Ising model on the layered tetragonal lattice, with J₁, J₂, J₄ and J₆

The infinite layered tetragonal lattice consists of the integer points (x, y, z), with metric R² = 2x² + 2y² + 3z². Each site has a spin σ = ±1, and H = Σ J σᵢσⱼ, counting each pair once, with couplings labelled by symmetry class.

class | R² | example | pairs per site
1 | 2 | (0,0,0) to (1,0,0) | 2
2 | 3 | (0,0,0) to (0,0,1) | 1
4 | 5 | (0,0,0) to (1,0,1) | 4
6 | 8 | (0,0,0) to (2,0,0) | 2

Bound the ground-state energy per site, E₀, for (J₁, J₂, J₄, J₆) = (3, 3, 1, 2), (5, −2, −1, 3) and (−3, 1, 1, 2).

With spatial averages C = ⟨σᵢσⱼ⟩, the energy per site is E = 2J₁C₁ + J₂C₂ + 4J₄C₄ + 2J₆C₆. An inequality that holds in every state of a small cluster can be averaged over all the cluster's symmetry images. That makes it a linear constraint on these moments in any configuration, periodic or not. Below, a, b, c, … are the values on a cluster's sites, in order, and brackets give the classes of their pairs. Each step adds a constraint that the last optimum violates, and minimizes E again. The steps were picked from a wider search, with the final certificate known.

For (3, 3, 1, 2), E = 6C₁ + 3C₂ + 4C₄ + 4C₆. Term by term, E ≥ −17 at the moments (C₁, C₂, C₄, C₆) = (−1, −1, −1, −1).
On the right triangle a (0,0,0), b (1,0,0), c (0,0,1) [ab in class 1; ac in 2; bc in 4], ⟨(a+b+c)²⟩ = 3 + 2C₁ + 2C₂ + 2C₄ ≥ 1, as the sum is odd, so L₁ = 1 + C₁ + C₂ + C₄ ≥ 0. It was −2 at the last optimum; now linear programming gives E ≥ −11 at (−1, 1, −1, −1).
On the straight row a (0,0,0), b (1,0,0), c (2,0,0) [ab, bc in 1; ac in 6], (a+b+c)² ≥ 1 gives L₂ = 1 + 2C₁ + C₆ ≥ 0. It was −2; now E ≥ −8 at (0, 0, −1, −1).
On (0,0,0), (2,0,0), (1,0,1) [ac, bc in 4; ab in 6], (a+b+c)² ≥ 1 gives L₃ = 1 + 2C₄ + C₆ ≥ 0. It was −2; now E ≥ −7 at (0, −1, 0, −1).
The certificate is E + 7 = 3L₁ + (3/2)L₂ + (1/2)L₃ + 2(1 + C₆), in which no term is negative. From above, a search of periodic cells suggests σ = −1 only where x − y + 2z ≡ 0, 1 mod 4 (4-site cell). Per cell 4 of 8, 4 of 4, 8 of 16 and 8 of 8 pairs are antiparallel, which matches the optimum, so E₀ = −7.
Relative to the ordering energy (a uniformly random configuration’s energy minus this one’s), 7, the gap went 143%, 57%, 14%, 0, and dropping one constraint reopens it to 29% (L₁), 43% (L₂) or 14% (L₃). For general couplings the multipliers are J₂ on L₁, (2J₁ − J₂)/2 on L₂, (4J₄ − J₂)/2 on L₃ and J₂ + 2J₆ − J₁ − 2J₄ on (1 + C₆). Varying J₂ alone, the proof holds for 1 ≤ J₂ ≤ 4. Below 1 the structure is beaten by σ = −1 only where x + y ≡ 0 mod 2 (2-site cell), with moments (−1, 1, −1, 1).

For (5, −2, −1, 3), E = 10C₁ − 2C₂ − 4C₄ + 6C₆. With L₁ to L₃, E ≥ −12 at (0, 1, 1, −1).
On the sites of L₃, (a+b−c)² ≥ 1 gives L₄ = 1 − 2C₄ + C₆ ≥ 0. It was −2; now E ≥ −10 at (−1, 1, 1, 1).
On the sites of L₁, (a+b−c)² ≥ 1 gives L₅ = 1 + C₁ − C₂ − C₄ ≥ 0. It was −2; now E ≥ −8 at (0, 1, 0, −1).
The certificate is E + 8 = (9/2)L₂ + (3/2)L₄ + L₅ + (1 − C₂). Take σ = −1 only where x − y ≡ 0, 1 mod 4 (4-site cell). Per cell 4 of 8, 0 of 4, 8 of 16 and 8 of 8 pairs are antiparallel, which matches the optimum, so E₀ = −8.
Relative to the ordering energy, 8, the gap went 50%, 25%, 0, and dropping one constraint reopens it to 100% (L₂), 25% (L₄) or 25% (L₅). As C₁ = (1/4)L₂ − (1/4)L₄ + (1/2)L₅ − (1/2)(1 − C₂), any configuration within ε of E₀ has −(1/2)ε ≤ C₁ ≤ (1/2)ε.

For (−3, 1, 1, 2), E = −6C₁ + C₂ + 4C₄ + 4C₆. With L₁ to L₅, E ≥ −11 at (1, −1, 0, −1).
On the sites of L₂, (a−b+c)² ≥ 1 gives L₆ = 1 − 2C₁ + C₆ ≥ 0. It was −2; now E ≥ −7 at (1, −1, −1, 1).
The certificate is E + 7 = 2L₃ + 2L₆ + 2(1 − C₁) + (1 + C₂). Take σ = −1 only where z ≡ 0 mod 2 (2-site cell). Per cell 0 of 4, 2 of 2, 8 of 8 and 0 of 4 pairs are antiparallel, which matches the optimum, so E₀ = −7.
Relative to the ordering energy, 7, the gap went 57%, 0, and dropping one constraint reopens it to 14% (L₃) or 57% (L₆). The simpler choice of σ = +1 everywhere has moments (1, 1, 1, 1), so the certificate's nonzero terms are L₃ = 4 and 1 + C₂ = 2, and it lies 2·4 + 2 = 10 above the lower bound.

The searches whose results were kept took 0.9 s.